Which solvable potential comes closest to a sum of two powers?

In the continuum in three dimensions, H = −∇² + V(r) (ħ = 1, mass ½), with V(r) = r − 0.2/r^(3/2). With n radial nodes, bound the levels (n = 0, ℓ = 1), (n = 1, ℓ = 0), (n = 0, ℓ = 2) and (n = 2, ℓ = 0) by pointwise comparison with solvable potentials. Errors, in brackets, are relative to the kinetic energy.

Bounds are rounded outwards (lower ones down, upper ones up). Errors and the gap come from the printed numbers.

Let U be V plus the centrifugal term. If U − W ≥ c everywhere, min–max puts each level above c plus W's level, and U − W ≤ c puts it below. Each c is proved in interval arithmetic, for rounded parameters. Only some of the forms tried are listed. On each side the last is the best, leaving aside any that barely improves on a simpler one. Errors are measured from the middle of the node count's interval.

For n = 0, ℓ = 1, U = r − 0.2/r^(3/2) + 2/r², and a validated node count gives 3.2817 < E < 3.2818, with a kinetic energy near 1.16.
- The Kratzer form, W = s(s − 1)/r² − b/r, has the level −b²/(2n + 2s)². With s = 1.99 and b = 4.05: W = 1.9701/r² − 4.05/r and U − W ≥ 3.961, tightest at r ≈ 2.0. Adding −(4.05/3.98)² ≈ −1.035 gives E ≥ 2.92 (31%).
- The Pöschl–Teller form, W = α²s(s − 1)/sinh²(αr) − α²b(b + 1) sech²(αr), has the level −α²(b − s − 2n)² if b > s + 2n. With α = 0.26, s = 1.85 and b = 8.08: W = 0.106301/sinh²(0.26r) − 4.95956864 sech²(0.26r) and U − W ≥ 5.8855, tightest at r ≈ 1.2 and 2.8. Adding −(0.26·6.23)² ≈ −2.6238 gives E ≥ 3.261 (1.8%).
- The oscillator form, W = s(s − 1)/r² + b²r², has the level b(4n + 2s + 1). With s = 2 and b = 0.472: W = 2/r² + 0.222784r² and U − W ≤ 1.065, tightest at r ≈ 2.3. Adding 0.472·5 ≈ 2.360 gives E ≤ 3.43 (13%).
- The trigonometric Rosen–Morse form, W = s(s − 1)α²/sin²(αr) − bα cot(αr), has the level −b²/(2n + 2s)² + α²(n + s)² inside a wall at π/α. With α = 0.48, s = 2.55 and b = 4.27: W = 0.910656/sin²(0.48r) − 2.0496 cot(0.48r) and U − W ≤ 2.528, tightest at r ≈ 1.3 and 2.9. Adding 1.224² − (4.27/5.1)² ≈ 0.7972 gives E ≤ 3.326 (3.8%).
- From above, the search found no gain from moving s away from 2 in the oscillator form.
The gap is 5.6%. This is how far the two best curves lie from U:
r | 0.85 | 1.4 | 2.1 | 3 | 4
probability inside r | 2% | 15% | 48% | 85% | 98%
Pöschl–Teller, below | 0.0611 | 0.0028 | 0.0111 | 0.0017 | 0.1036
trigonometric Rosen–Morse, above | 0.2079 | 0.0015 | 0.0203 | 0.0011 | 0.2057

For n = 1, ℓ = 0, U = r − 0.2/r^(3/2), and a validated node count gives 3.961 < E < 3.962, with a kinetic energy near 1.43.
- Pöschl–Teller, with α = 0.29, s = 0.83 and b = 7.41: W = −0.01186651/sinh²(0.29r) − 5.24095221 sech²(0.29r) and U − W ≥ 5.624, tightest at r ≈ 0.50 and 3.3. Adding −(0.29·4.58)² ≈ −1.7641 gives E ≥ 3.85 (7.8%).
- Oscillator, with s = 1 and b = 0.42: W = 0.1764r² and U − W ≤ 1.376, tightest at r ≈ 2.9. Adding 0.42·7 ≈ 2.940 gives E ≤ 4.32 (25%).
- Trigonometric Rosen–Morse, with α = 0.54, s = 1.47 and b = 2.83: W = 0.20146644/sin²(0.54r) − 1.5282 cot(0.54r) and U − W ≤ 2.742, tightest at r ≈ 0.64 and 3.5. Adding 1.3338² − (2.83/4.94)² ≈ 1.451 gives E ≤ 4.20 (17%).

For n = 0, ℓ = 2, U = r − 0.2/r^(3/2) + 6/r², and a validated node count gives 4.1975 < E < 4.1976, with a kinetic energy near 1.44.
- Kratzer, with s = 2.99 and b = 6.84: W = 5.9501/r² − 6.84/r and U − W ≥ 5.19, tightest at r ≈ 2.6. Adding −(6.84/5.98)² ≈ −1.308 gives E ≥ 3.88 (22%).
- Pöschl–Teller, with α = 0.19, s = 2.8 and b = 13.1: W = 0.181944/sinh²(0.19r) − 6.668031 sech²(0.19r) and U − W ≥ 8.0142, tightest at r ≈ 3.7. Adding −(0.19·10.3)² ≈ −3.8298 gives E ≥ 4.184 (0.94%).
- Oscillator, with s = 3 and b = 0.421: W = 6/r² + 0.177241r² and U − W ≤ 1.369, tightest at r ≈ 2.9. Adding 0.421·7 ≈ 2.947 gives E ≤ 4.32 (8.5%).
- Trigonometric Rosen–Morse, with α = 0.37, s = 3.79 and b = 7.15: W = 1.44759429/sin²(0.37r) − 2.6455 cot(0.37r) and U − W ≤ 3.1445, tightest at r ≈ 1.9 and 3.5. Adding 1.4023² − (7.15/7.58)² ≈ 1.0767 gives E ≤ 4.222 (1.7%).

For n = 2, ℓ = 0, U = r − 0.2/r^(3/2), and a validated node count gives 5.419 < E < 5.420, with a kinetic energy near 1.89.
- Pöschl–Teller, with α = 0.22, s = 0.82 and b = 11.6: W = −0.00714384/sinh²(0.22r) − 7.074144 sech²(0.22r) and U − W ≥ 7.5, tightest at r ≈ 0.50 and 4.5. Adding −(0.22·6.78)² ≈ −2.225 gives E ≥ 5.27 (7.9%).
- Oscillator, with s = 1 and b = 0.358: W = 0.128164r² and U − W ≤ 1.925, tightest at r ≈ 3.9. Adding 0.358·11 ≈ 3.938 gives E ≤ 5.87 (24%).
- Trigonometric Rosen–Morse, with α = 0.42, s = 1.75 and b = 4.34: W = 0.231525/sin²(0.42r) − 1.8228 cot(0.42r) and U − W ≤ 3.63, tightest at r ≈ 0.73 and 4.7. Adding 1.575² − (4.34/7.5)² ≈ 2.146 gives E ≤ 5.78 (19%).

By these comparisons, the step from (n = 0, ℓ = 1) up to (n = 1, ℓ = 0) is between 0.52 and 0.94, which proves their order.